A moment hierarchy for spins 5/2 on a 9-site fragment of the body-centred cubic lattice

All 9 sites have spin s = 5/2. H = Σ J Sᵢ·Sⱼ over 14 bonds:
J = 1 on 1–2, 1–3, 2–4, 2–5, 3–4, 3–5, 4–6, 4–7, 5–6, 5–7, 6–8, 6–9, 7–8, 7–9
It has 1.0×10⁷ states and 16 site symmetries. Enclose its ground-state energy E₀.

Bounds are rounded outwards (lower ones down, upper ones up). Gaps and percentages come from the printed bounds.

Luttinger–Tisza. As a matrix, J + diag(μ) ⪰ 0 for μ = 2 on {1,8,9}, 3 on {2,3} and 4 on {4,5,6,7}. Then H + ½Σ μSᵢ² is a sum of squares, and E₀ ≥ −½Σ μ s(s+1) = −½(3×2×8.75 + 2×3×8.75 + 4×4×8.75) ≥ −122.500. With s² instead, unentangled states have ⟨H⟩ ≥ −87.500.

Or split H into solvable pieces and their symmetry images, and add up the minima. S(A) sums the spins on the sites A:
  S(6,7)·S(4,5,8,9) ≥ −5×(10 + 1) = −55
  S(2,3)·S(1,4,5) ≥ −5×(15/2 + 1) = −42.5
So E₀ ≥ −55 − 42.5 = −97.5. Luttinger–Tisza's optimum would make S(6,7)·S(4,5,8,9) ≈ −70, below its minimum.

From above, couple spins of sizes a and b to c (a ⊗ b → c), step by step. In a coupled state Sᵢ acts as gᵢS(A) (projection theorem), with g = 1 at first. Joining A to B adds the energy K times the product S(A)·S(B), where K = Σ J gᵢgⱼ over the bonds between them:
  Align S(2,3) to 5: g = 1/2.
  Align S(4,5,8,9) to 10: g = 1/4.
  Align S(6,7) to 5: g = 1/2.
  S(4,5,8,9) with S(6,7), 10 ⊗ 5 → 5: product (30 − 110 − 30)/2 = −55, K = 8×1×(1/4)×(1/2) = 1, energy −55; g scales by (110 − 55)/30 = 11/6 and −5/6.
  S₁ with S(4…9), 5/2 ⊗ 5 → 15/2: product (63.75 − 8.75 − 30)/2 = 12.5, K = 0, energy 0; g scales by (8.75 + 12.5)/63.75 = 1/3 and 2/3.
  S(1,4…9) with S(2,3), 15/2 ⊗ 5 → 5/2: product (8.75 − 63.75 − 30)/2 = −42.5, K = 2×1×(1/3)×(1/2) + 4×1×(11/36)×(1/2) = 17/18, energy −1445/36.
So E₀ ≤ −55 − 1445/36 = −3425/36, with S = 5/2.

Matrix-product states of spin 5/2 keeping 10, 30 and 44 multiplets (1 s) certify E₀ ≤ −96.162, −96.1728 and −96.1728. From below, minimize ⟨H⟩ over moments that obey ⟨O†O⟩ ≥ 0 for O in a growing span of operators, and two commutator conditions that any ground state meets. Quadratics are Sᵢ·Sⱼ, Sᵢ×Sⱼ and the symmetric traceless tensors SᵢᵃSⱼᵇ (also with i = j). Gaps are relative to the best trial energy, −96.1728:
  the identity and the 9 spins, which is Luttinger–Tisza with the best μ (14 moments, <0.1 s): E₀ ≥ −122.500, gap 27%
  + quadratics on the 14 bonds (78 moments, <0.1 s): E₀ ≥ −96.895, gap 0.75%
  + quadratics on 28 pairs within distance 2 (151 moments, 0.1 s): E₀ ≥ −96.283, gap 0.11%
  + quadratics on all 36 pairs (165 moments, 0.2 s): E₀ ≥ −96.218, gap 0.047%
  + ⟨[H, Sᵢ·Sⱼ×Sₖ]⟩ = 0 (165 moments, 0.1 s): E₀ ≥ −96.208, gap 0.037%
  + ⟨[O†, [H, O]]⟩ ≥ 0 (165 moments, 0.5 s): E₀ ≥ −96.203, gap 0.031%
  + Sᵢ(Sⱼ·Sₖ) and Sᵢ·Sⱼ×Sₖ on connected sites (596 moments, 1 s): E₀ ≥ −96.1736, gap <0.001%
So −10.68596 ≤ E₀/9 ≤ −10.68586. Entanglement gains at least −87.5 + 96.1728 = 8.6728, and the enclosure's width, 0.0008, is 0.0092% of that.

The quadratics gain 26.282 in reaching −96.218. That bound falls to −98.232 (8% of the gain lost) without Sᵢ·Sⱼ, falls to −114.337 (69% of the gain lost) without Sᵢ×Sⱼ and barely changes without the tensors.

Uncertified mean ⟨Sᵢ·Sⱼ⟩ in the last relaxation (trial state in brackets), for 25 of the 36 pairs:
  distance 1: −7.20 (−7.20) on 2 pairs like 1–2, −6.83 (−6.83) on 4 pairs like 2–4, −6.63 (−6.63) on 4 pairs like 4–6, −6.98 (−6.98) on 4 pairs like 6–8
  distance 2: 6.11 (6.11) on 2 pairs like 1–4, 6.25 (6.25) on 2–3, 5.92 (5.92) on 4 pairs like 2–6
  distance 3: −5.80 (−5.80) on 2 pairs like 1–6
  distance 4: 5.77 (5.77) on 2 pairs like 1–8
The pieces' gap of 1.4% arises as the trial state's unrounded correlations give S(6,7)·S(4,5,8,9) ≈ −54.46 against −55 and S(2,3)·S(1,4,5) ≈ −41.72 against −42.5.

With ⟨H⟩ at most the trial energy, quadratics and commutators certify that in any ground state ⟨Sᵢ·Sⱼ⟩, averaged over the 4 pairs like 4–6, is in [−6.65, −6.61], below the unentangled limit −6.25. Likewise 8.6 ≤ S(S+1) ≤ 8.9, so the total spin is 5/2. As no loop is frustrated, Lieb–Mattis agrees.